CO₄³⁷⁺ as a trigonal bipyramid: a lower bound from the local energy, built term by term

An electron moves around these fixed nuclei, with positions (x, y, z) in bohr:
  1: charge 6 at (0.327, 0, 0)
  2: charge 8 at (−0.106, 0.25, 0)
  3: charge 8 at (−0.106, −0.25, 0)
  4: charge 8 at (0.038, 0, 0.41)
  5: charge 8 at (0.038, 0, −0.41)
E is the ground-state energy. In atomic units, without the constant repulsion between the nuclei, H = −∇²/2 + V, where V is the sum over the nuclei of −(charge)/(distance from the nucleus). Write Δ for ∇².
A variational calculation with many Gaussians gives E ≈ −100.28 (computed). The task is to prove a lower bound without a basis set.

Terms that are alike share a coefficient, and are written as sums:
  Σ is over all the nuclei
  Σ_A is over nucleus 1
  Σ_B is over nuclei 2 and 3
  Σ_C is over nuclei 4 and 5
  Σ_K is over the pairs (1, 2) and (1, 3), 0.50 apart
  Σ_L is over the pairs (1, 4) and (1, 5), 0.50 apart
  Σ_M is over the pair (2, 3), 0.50 apart
  Σ_N is over the pairs (2, 4), (2, 5), (3, 4) and (3, 5), 0.50 apart
  Σ_U is over the triples (1, 2, 4), (1, 2, 5), (1, 3, 4) and (1, 3, 5)
Inside a sum, a, b and d are the electron's distances from the first, second and third nucleus. So |∇a| = 1 and Δa = 2/a, and c = ∇a·∇b is the cosine of the angle between the directions to the two nuclei. Also r² = x² + y² + z².

The local energy of φ = exp(−S) is
  W = Hφ/φ = V + ΔS/2 − |∇S|²/2.
For any state ψ, integration by parts gives ⟨ψ|H − W|ψ⟩ = ∫|∇ψ − ψ∇φ/φ|²/2 ≥ 0, so E ≥ inf W (Barta's inequality). Here S must be finite inside the region. It may have cusps, but no kink across a surface, which would add a delta function to W. W is concave in the coefficients of S, so optimizing them is a convex problem with one constraint for each configuration, and only a few constraints are active. Adding a multiple of f to S changes W at the rate Δf/2 − ∇S·∇f. It can raise the best bound by at most its coefficient times the sum of these rates, weighted by the active constraints' Lagrange multipliers. Limits are for ε → 0⁺. Where W diverges, the constraint is that its leading coefficient is not negative, and the rates are those of that coefficient. The rates use the printed coefficients. Multipliers and optimized values are only computed. The multipliers add up to 1, apart from those where W diverges, and negligible ones are left out. “Proved” means that W ≥ the bound was verified for all configurations by interval arithmetic on boxes, with 1/r as a coordinate far away, and with each pole bounded through its coefficient. Proved bounds are rounded down, and the gaps and their percentages come from the bounds and E as printed.

Start with S = α Σ_A(a) + β Σ_B(a) + γ Σ_C(a), a product of orbitals on all the nuclei. W's poles at the nuclei must not be negative, so α ≥ 6, β ≥ 8 and γ ≥ 8. But far away all the ∇a are parallel, so |∇S|² tends to at least 1444, and the best bound is only −722. S needs each cusp only near its own nucleus.

Each new term comes from a scan of simple ones, with additive constants sized from the variational calculation. Every candidate in turn is added, with all the coefficients roughly optimized, and one is picked by how close its bound comes to the computed E, with a penalty for a long formula. The other candidates shown are sampled afterwards, favouring those that gain, but leaving out any that beat it or nearly tie. Pairs of the candidates shown are tried too, though some may be skipped. A pair is kept only if it looks clearly better than those tried that include the term picked and have no tiny coefficient. The search also tries dropping a term that it added earlier. These tries are reported only when they are adopted.

Round 1. About 330 candidates are tried for a term δf, including these:
  f = Σ_C(a²/(0.5 + a)), Δf = Σ_C(6/(0.5 + a) − 6a/(0.5 + a)² + 2a²/(0.5 + a)³).
  f = ln(Σ(exp(−4a))), for which, with m for the sum, ∇m = Σ((−4 exp(−4a))∇a), Δm = Σ((16 − 8/a) exp(−4a)) and Δf = Δm/m − |∇m|²/m².
  f = x²/(0.1 + r²), Δf = 2/(0.1 + r²) − 14x²/(0.1 + r²)² + 8r²x²/(0.1 + r²)³.
  f = Σ_M(1/(a² + b²)), Δf = Σ_M(−12/(a² + b²)² + 8a²/(a² + b²)³ + 8b²/(a² + b²)³ + 16abc/(a² + b²)³).
  f = y²/√(0.03 + r²), Δf = −7y²/((0.03 + r²)√(0.03 + r²)) + 3r²y²/((0.03 + r²)²√(0.03 + r²)) + 2/√(0.03 + r²).
  f = Σ_N(ln(0.1 + (a − b)²)), Δf = Σ_N(4(a − b)/(a(0.1 + (a − b)²)) − 4(a − b)/(b(0.1 + (a − b)²)) + 4(1 − c)/(0.1 + (a − b)²) + 8(a − b)²(c − 1)/(0.1 + (a − b)²)²).
With all the coefficients optimized again:
  f | best δ | bound
  Σ_C(a²/(0.5 + a)) | −35 | −150
  ln(Σ(exp(−4a))) | −3.4 | −106
  x²/(0.1 + r²) | no gain (meaning under about 1% of what is left to gain)
  Σ_M(1/(a² + b²)) | no gain
  y²/√(0.03 + r²) | no gain
  Σ_N(ln(0.1 + (a − b)²)) | −1.2 | −147
Keep ln(Σ(exp(−4a))), so that S = α Σ_A(a) + β Σ_B(a) + γ Σ_C(a) + δ ln(Σ(exp(−4a))).
With δ = −3.4, γ = −1.4, β = 0.14 and α = 0.04, E ≥ −105.7 is proved, which leaves a gap of 5.4 to the computed E.

Round 2. About 310 candidates are tried for a term ηf, including these:
  f = Σ_K(ab/(a + b)), Δf = Σ_K(2a/(b(a + b)) + 2b/(a(a + b)) + 2c/(a + b) − 2a(2 + c)/(a + b)² − 2b(2 + c)/(a + b)² + 4ab(1 + c)/(a + b)³).
  f = Σ_C(√(0.03 + a²)), Δf = Σ_C(3/√(0.03 + a²) − a²/((0.03 + a²)√(0.03 + a²))).
  f = Σ_M(1/(a² + b²)).
  f = Σ_C(√(0.01 + a²)), Δf = Σ_C(3/√(0.01 + a²) − a²/((0.01 + a²)√(0.01 + a²))).
  f = Σ_N(1/(0.01 + ab)), Δf = Σ_N(−2a/(b(0.01 + ab)²) − 2b/(a(0.01 + ab)²) − 2c/(0.01 + ab)² + 2a²/(0.01 + ab)³ + 2b²/(0.01 + ab)³ + 4abc/(0.01 + ab)³).
With all the coefficients optimized again:
  f | best η | bound
  Σ_K(ab/(a + b)) | −2.2 | −103.8
  Σ_C(√(0.03 + a²)) | −0.94 | −105.3
  Σ_M(1/(a² + b²)) | −0.0061 | −105.4
  Σ_C(√(0.01 + a²)) | −0.99 | −105.3
  Σ_N(1/(0.01 + ab)) | no gain
Keep Σ_K(ab/(a + b)), so that S = α Σ_A(a) + β Σ_B(a) + γ Σ_C(a) + δ ln(Σ(exp(−4a))) + η Σ_K(ab/(a + b)).
With η = −2.2, δ = −3.8, γ = −2, β = 0.78 and α = 0.53, E ≥ −104 is proved, which leaves a gap of 3.7.

Round 3. About 310 candidates are tried for a term ζf, including these:
  f = Σ_K(ln(0.1 + ab)), Δf = Σ_K(2a/(b(0.1 + ab)) + 2b/(a(0.1 + ab)) + 2c/(0.1 + ab) − a²/(0.1 + ab)² − b²/(0.1 + ab)² − 2abc/(0.1 + ab)²).
  f = Σ_C(√(0.03 + a²)).
  f = ln(Σ(1/(0.5 + a))), for which, with m for the sum, ∇m = Σ((−1/(0.5 + a)²)∇a), Δm = Σ(2/(0.5 + a)³ − 2/(a(0.5 + a)²)) and Δf = Δm/m − |∇m|²/m².
  f = ln(Σ_A(exp(−6a)) + 0.1 Σ_B(exp(−6a)) + Σ_C(exp(−6a))).
With all the coefficients optimized again:
  f | best ζ | bound
  Σ_K(ln(0.1 + ab)) | −0.11 | −103.8
  Σ_C(√(0.03 + a²)) | no gain
  ln(Σ(1/(0.5 + a))) | 2.6 | −103.3
  ln(Σ_A(exp(−6a)) + 0.1 Σ_B(exp(−6a)) + Σ_C(exp(−6a))) | 0.47 | −102.6
Keep ln(Σ_A(exp(−6a)) + 0.1 Σ_B(exp(−6a)) + Σ_C(exp(−6a))), so that S = α Σ_A(a) + β Σ_B(a) + γ Σ_C(a) + δ ln(Σ(exp(−4a))) + η Σ_K(ab/(a + b)) + ζ ln(Σ_A(exp(−6a)) + 0.1 Σ_B(exp(−6a)) + Σ_C(exp(−6a))).
With ζ = 0.47, η = −1.1, δ = −4.13, γ = −0.4, β = −0.24 and α = 0.03, E ≥ −102.7 is proved, which leaves a gap of 2.4.
At the optimum, the active constraints are:
  (1) (0, 0.3, 0), 0.12 from nucleus 2: multiplier 0.36
  (2) (−0.08, 0, 0.17), 0.27 from nucleus 4: multiplier 0.27
  (3) (−0.19, 0.23, 0.06), 0.11 from nucleus 2: multiplier 0.19
  (4) (−0.05, 0, 0.41), 0.088 from nucleus 4: multiplier 0.1
  (5) (0.04, 0, 0), 0.29 from nuclei 1, 2 and 3: multiplier 0.08
  (6) (0.327 + ε, 0, 0), on nucleus 1: εW → α − 2.6δ + 2η − 5.41ζ − 6 (to three digits), multiplier 0.51

Round 4. About 290 candidates are tried for a term κf, including these:
  f = Σ_M(1/(a + b)), Δf = Σ_M(−2/(a(a + b)²) − 2/(b(a + b)²) + 4(1 + c)/(a + b)³).
  f = Σ_A(ln(0.1 + a²)), Δf = Σ_A(6/(0.1 + a²) − 4a²/(0.1 + a²)²).
  f = Σ_K(ln(a + b)), Δf = Σ_K(2/(a(a + b)) + 2/(b(a + b)) − 2(1 + c)/(a + b)²).
  f = Σ_M(1/(a² + b²)).
  f = Σ_K((a − b)²), Δf = Σ_K(12 − 4a/b − 4b/a − 4c).
With all the coefficients optimized again:
  f | rates at (1), (2), (3), (4), (5), (6) | weighted sum | best κ | bound
  Σ_M(1/(a + b)) | 20, −5.3, 8.3, 3.1, −12, 0 | 6.7 | 0.050 | −102.37
  Σ_A(ln(0.1 + a²)) | 6.6, −2.8, −17, −17, 15, 0 | −2.1 | −0.41 | −102.13
  Σ_K(ln(a + b)) | −0.060, −0.19, −18, −14, 23, 4.0 | −1.0 | −0.072 | −102.56
  Σ_M(1/(a² + b²)) | 79, −56, 38, 17, −120, 0 | 13 | no gain
  Σ_K((a − b)²) | 3.13, 2.01, −5.89, 0.0895, 6.00, −2.00 | 0.019 | no gain
Keep Σ_A(ln(0.1 + a²)), so that S = α Σ_A(a) + β Σ_B(a) + γ Σ_C(a) + δ ln(Σ(exp(−4a))) + η Σ_K(ab/(a + b)) + ζ ln(Σ_A(exp(−6a)) + 0.1 Σ_B(exp(−6a)) + Σ_C(exp(−6a))) + κ Σ_A(ln(0.1 + a²)).
With κ = −0.4, ζ = 0.46, η = −2, δ = −4.23, γ = −0.73, β = 0.14 and α = 1.52, E ≥ −102.18 is proved, which leaves a gap of 1.9.
At the optimum, the active constraints are:
  (1) (−0.21, 0.22, 0.07), 0.13 from nucleus 2: multiplier 0.51
  (2) (0.1, 0, 0), 0.23 from nucleus 1: multiplier 0.34
  (3) (0.11, 0, 0.39), 0.075 from nucleus 4: multiplier 0.15
  (4) (0.327 + ε, 0, 0), on nucleus 1: εW → α − 2.6δ + 2η − 5.41ζ − 6 (to three digits), multiplier 0.32

Round 5. About 290 candidates are tried for a term νf, including these:
  f = ln(0.1 + r²), Δf = 6/(0.1 + r²) − 4r²/(0.1 + r²)².
  f = Σ_N(ln(a + b)), Δf = Σ_N(2/(a(a + b)) + 2/(b(a + b)) − 2(1 + c)/(a + b)²).
  f = x²/√(0.03 + r²), Δf = −7x²/((0.03 + r²)√(0.03 + r²)) + 3r²x²/((0.03 + r²)²√(0.03 + r²)) + 2/√(0.03 + r²).
  f = Σ_L((a − b)²/(a + b)²), Δf = Σ_L(4(a − b)/(a(a + b)²) − 4(a − b)/(b(a + b)²) + 4(1 − c)/(a + b)² − 4(a − b)²/(a(a + b)³) − 4(a − b)²/(b(a + b)³) + 12(1 + c)(a − b)²/(a + b)⁴).
  f = Σ_A(√(0.1 + a²)), Δf = Σ_A(3/√(0.1 + a²) − a²/((0.1 + a²)√(0.1 + a²))).
  f = Σ_L(a/(0.2 + b)), Δf = Σ_L(2/(a(0.2 + b)) − 2a/(b(0.2 + b)²) − 2c/(0.2 + b)² + 2a/(0.2 + b)³).
  f = Σ_U(ln(a² + b² + d²)).
With all the coefficients optimized again:
  f | rates at (1), (2), (3), (4) | weighted sum | best ν | bound
  ln(0.1 + r²) | −10.7, 22.1, −3.43, 0 | 1.5 | 0.066 | −102.06
  Σ_N(ln(a + b)) | −23, 14, 0.76, 0 | −6.9 | −0.064 | −101.82
  x²/√(0.03 + r²) | −6.5, −0.58, −1.6, 0 | −3.8 | −0.11 | −101.86
  Σ_L((a − b)²/(a + b)²) | 0.17, 1.1, −13, −16 | −6.6 | −0.030 | −102.03
  Σ_A(√(0.1 + a²)) | −5.2, 4.5, 4.2, 0 | −0.49 | −0.35 | −101.98
  Σ_L(a/(0.2 + b)) | −12, 21, 15, 2.9 | 4.2 | 0.047 | −102.00
  Σ_U(ln(a² + b² + d²)) | −59.9, 90.5, 12.5, 0 | 2.1 | 0.018 | −102.11
Keep Σ_N(ln(a + b)), so that S = α Σ_A(a) + β Σ_B(a) + γ Σ_C(a) + δ ln(Σ(exp(−4a))) + η Σ_K(ab/(a + b)) + ζ ln(Σ_A(exp(−6a)) + 0.1 Σ_B(exp(−6a)) + Σ_C(exp(−6a))) + κ Σ_A(ln(0.1 + a²)) + ν Σ_N(ln(a + b)).
With ν = −0.06, κ = −0.4, ζ = 0.4, η = −2.1, δ = −4.2, γ = −0.73, β = 0.38 and α = 1.52, E ≥ −101.89 is proved, which leaves a gap of 1.6.

So far, S = 1.52 Σ_A(a) + 0.38 Σ_B(a) − 0.73 Σ_C(a) − 4.2 ln(Σ(exp(−4a))) − 2.1 Σ_K(ab/(a + b)) + 0.4 ln(Σ_A(exp(−6a)) + 0.1 Σ_B(exp(−6a)) + Σ_C(exp(−6a))) − 0.4 Σ_A(ln(0.1 + a²)) − 0.06 Σ_N(ln(a + b))
gives E ≥ −101.89. The gap is 1.6% of the binding energy, −E.

The search went further. Those steps are left out, as each gained little or was not proved, but they did lead to a better bound. The best one proved is E ≥ −101.71, which leaves a gap of 1.4, and comes from
  S = 1.68 Σ_A(a) + 0.19 Σ_B(a) − 0.56 Σ_C(a) − 4.38 ln(Σ(exp(−4a))) − 2 Σ_K(ab/(a + b)) + 0.47 ln(Σ_A(exp(−6a)) + 0.1 Σ_B(exp(−6a)) + Σ_C(exp(−6a))) − 0.5 Σ_A(ln(0.1 + a²)) − 0.08 Σ_N(ln(a + b)) + 0.02 Σ_N(ln(0.1 + (a − b)²)).